Ground-state bootstrap of coupled anharmonic modes

On the whole of ℝ², with ħ = 1, H = 0.125p_x² + 0.5p_y² + V and
  V = 2x² + 0.25x⁴ + y⁴ − 0.5x²y² + 0.5xy² − 0.5xy³.
Bound the ground energy E₀ on both sides.

Bounds, including derived ones, are rounded outwards (lower ones down, upper ones up). Widths, growth factors and percentages come from the printed numbers, and keep two significant digits.

The partial derivatives of V are
  V_x = x³ − xy² − 0.5y³ + 0.5y² + 4x
  V_y = −x²y − 1.5xy² + 4y³ + xy
Stationarity, ⟨[H, O]⟩ = 0, gives
  O = xp_x: ⟨p_x²⟩ = 4⟨x⁴⟩ − 4⟨x²y²⟩ − 2⟨xy³⟩ + 2⟨xy²⟩ + 16⟨x²⟩
  O = yp_y: ⟨p_y²⟩ = −⟨x²y²⟩ − 1.5⟨xy³⟩ + 4⟨y⁴⟩ + ⟨xy²⟩
  O = p_x: ⟨x³⟩ − ⟨xy²⟩ − 0.5⟨y³⟩ + 0.5⟨y²⟩ + 4⟨x⟩ = 0
  O = p_y: −⟨x²y⟩ − 1.5⟨xy²⟩ + 4⟨y³⟩ + ⟨xy⟩ = 0
So E₀ = ⟨ε⟩, with ε = 0.75x⁴ − 1.5x²y² − 1.5xy³ + 3y⁴ + 1.25xy² + 4x².

Every state has ⟨O†O⟩ ≥ 0, and the ground state also has ⟨O†[H, O]⟩ ≥ 0, as O cannot lower its energy. For O = ∂_x + W, with a polynomial W, these are ⟨P⟩ ≥ 0 and ⟨N⟩ ≥ 0, where
  P = 4xV_x + W² − W_x, N = ½V_xx − 2WV_x + 0.125W_x² + 0.5W_y², and likewise in the other variables, with their own ⟨p²⟩ from above as the first term of P.

From below:
  O = ∂_x − 0.1 + 3.8x − 0.1y − 0.2xy + 0.7y²: P₁ = 4x⁴ − 3.96x²y² − 2.28xy³ + 0.49y⁴ − 1.52x²y + 7.36xy² − 0.14y³ + 30.44x² − 0.72xy − 0.13y² − 0.76x + 0.22y − 3.79
  O = ∂_y − 0.1x + 1.2y + 0.2x² − 0.1xy: P₂ = 0.04x⁴ − 0.04x³y − 0.99x²y² − 1.5xy³ + 4y⁴ − 0.04x³ + 0.5x²y + 0.76xy² + 0.01x² − 0.24xy + 1.44y² + 0.1x − 1.2
  ε − 0.125P₁ − 0.5P₂ = 0.23x⁴ + 0.02x³y − 0.51x²y² − 0.465xy³ + 0.93875y⁴ + 0.02x³ − 0.06x²y − 0.05xy² + 0.0175y³ + 0.19x² + 0.21xy − 0.70375y² + 0.045x − 0.0275y + 1.07375
This equals 0.9 + vᵀGv, where the positive pivots of G's Gaussian elimination show that it is a sum of squares:
  v = (y², xy, x², y, x, 1), G = [0.93875, −0.2325, −0.32, 0.00875, −0.032, −0.36; −0.2325, 0.13, 0.01, 0.007, −0.017, 0.11; −0.32, 0.01, 0.23, −0.013, 0.01, 0.08; 0.00875, 0.007, −0.013, 0.01625, −0.005, −0.01375; −0.032, −0.017, 0.01, −0.005, 0.03, 0.0225; −0.36, 0.11, 0.08, −0.01375, 0.0225, 0.17375], pivots ≈ 0.94, 0.072, 0.055, 0.015, 0.0088, 0.0049
Hence E₀ ≥ 0.9.

From above:
  O = ∂_x + 3.9x: N₃ = −7.8x⁴ + 7.8x²y² + 3.9xy³ − 3.9xy² − 29.7x² − 0.5y² + 3.90125
  O = ∂_y + 2.7y: N₄ = 5.4x²y² + 8.1xy³ − 21.6y⁴ − 5.4xy² − 0.5x² − 1.5xy + 6y² + 0.5x + 3.645
  −ε − 0.155N₃ − 0.194N₄ − 0.036V_x − 0.005V_y = 0.459x⁴ − 0.7566x²y² − 0.6759xy³ + 1.1904y⁴ − 0.036x³ + 0.005x²y + 0.4456xy² − 0.002y³ + 0.7005x² + 0.286xy − 1.1045y² − 0.241x − 1.31182375
This equals −1.59 + vᵀGv:
  v = (y², xy, x², y, x, 1), G = [1.1904, −0.33795, −0.514, −0.001, 0.232, −0.555; −0.33795, 0.2714, 0, −0.0092, −0.0054, 0.153; −0.514, 0, 0.459, 0.0079, −0.018, 0.233; −0.001, −0.0092, 0.0079, 0.0055, −0.01, 0; 0.232, −0.0054, −0.018, −0.01, 0.2345, −0.1205; −0.555, 0.153, 0.233, 0, −0.1205, 0.27817625], pivots ≈ 1.2, 0.18, 0.12, 0.0050, 0.0094, 0.018
Hence E₀ ≤ 1.59.

Give weight 1 to x and y and weight 2 to each momentum. Both conditions, for all O up to a total weight, and stationarity, for products of two such O, form a semidefinite program in the moments. Its least and greatest ⟨H⟩ bound E₀, and its duals are checked exactly. The width between the bounds is relative to the zero-point energy, E₀ − min V ≈ 1.15.

constraints | free moments | lower | upper | width | seconds
⟨V⟩ with position moments only | 14 | −0.0001 | none | — | 0.01
weight 2, without ⟨O†[H, O]⟩ ≥ 0 | 11 | 0.939 | none | — | 0.01
weight 2 (8 operators) | 17 | 0.939 | 1.510 | 0.50 | 0.02
weight 3 (16 operators) | 35 | 1.1525 | 1.181 | 0.025 | 0.07
weight 4 (30 operators) | 52 | 1.1547566 | 1.15495 | 1.7×10⁻⁴ | 0.3
weight 5 (50 operators) | 85 | 1.15476538 | 1.15476579 | 3.6×10⁻⁷ | 2
weight 6 (80 operators) | 115 | 1.15476540 | 1.15476541 | 8.7×10⁻⁹ | 9

Trial states give E₀ ≤ 1.1589 (Hartree product) and E₀ ≤ 1.15476541 (44 oscillator states a variable). The bootstrap's upper bound passes the first at weight 4.

With constraints left out at weight 4, each bound's distance from the opposite end of the best interval, [1.15476540, 1.15476541], grows by the factor in brackets:

restriction | lower | upper
momenta appear in no product | 1.1493 (×620) | 1.486 (×1800)
no O above weight 2 mixes variables | 1.1531 (×190) | 1.1625 (×42)
⟨O†O⟩ only without momenta | 1.058 (×11000) | 1.202 (×260)
⟨O†O⟩ only to weight 3 | 1.1532 (×180) | 1.1626 (×42)
no O of weight 4 acts on y | 1.1525 (×260) | 1.180 (×140)

The same constraints bound other means. The further columns are uncertified.

mean of | certified at weight 4 | a loose optimum at weight 2, without ⟨O†[H, O]⟩ ≥ 0 | Hartree product state
x | [−0.03867, −0.03862] | −0.054 | −0.036
y | [−0.01020, −0.00972] | −0.0096 | −0.0048
x² | [0.12679, 0.12681] | 0.13 | 0.13
y² | [0.29600, 0.29630] | 0.42 | 0.29
xy | [0.01209, 0.01211] | 0.012 | 0.00018
x⁴ | [0.04763, 0.04764] | 0.034 | 0.046
p_x² | [2.00637, 2.00646] | 1.91 | 2.02

The covariance of x and y is in [0.01169, 0.01174], so they are correlated. The variance of y is at least 0.295, so the dipole sum rule makes its polarizability at least 4 × 0.295² ≥ 0.348. A Gaussian with variances 0.12 and 0.28, centred at (−0.03, 0), gives E₀ ≤ 1.1737, above the best upper bound by 1.6% of the zero-point energy.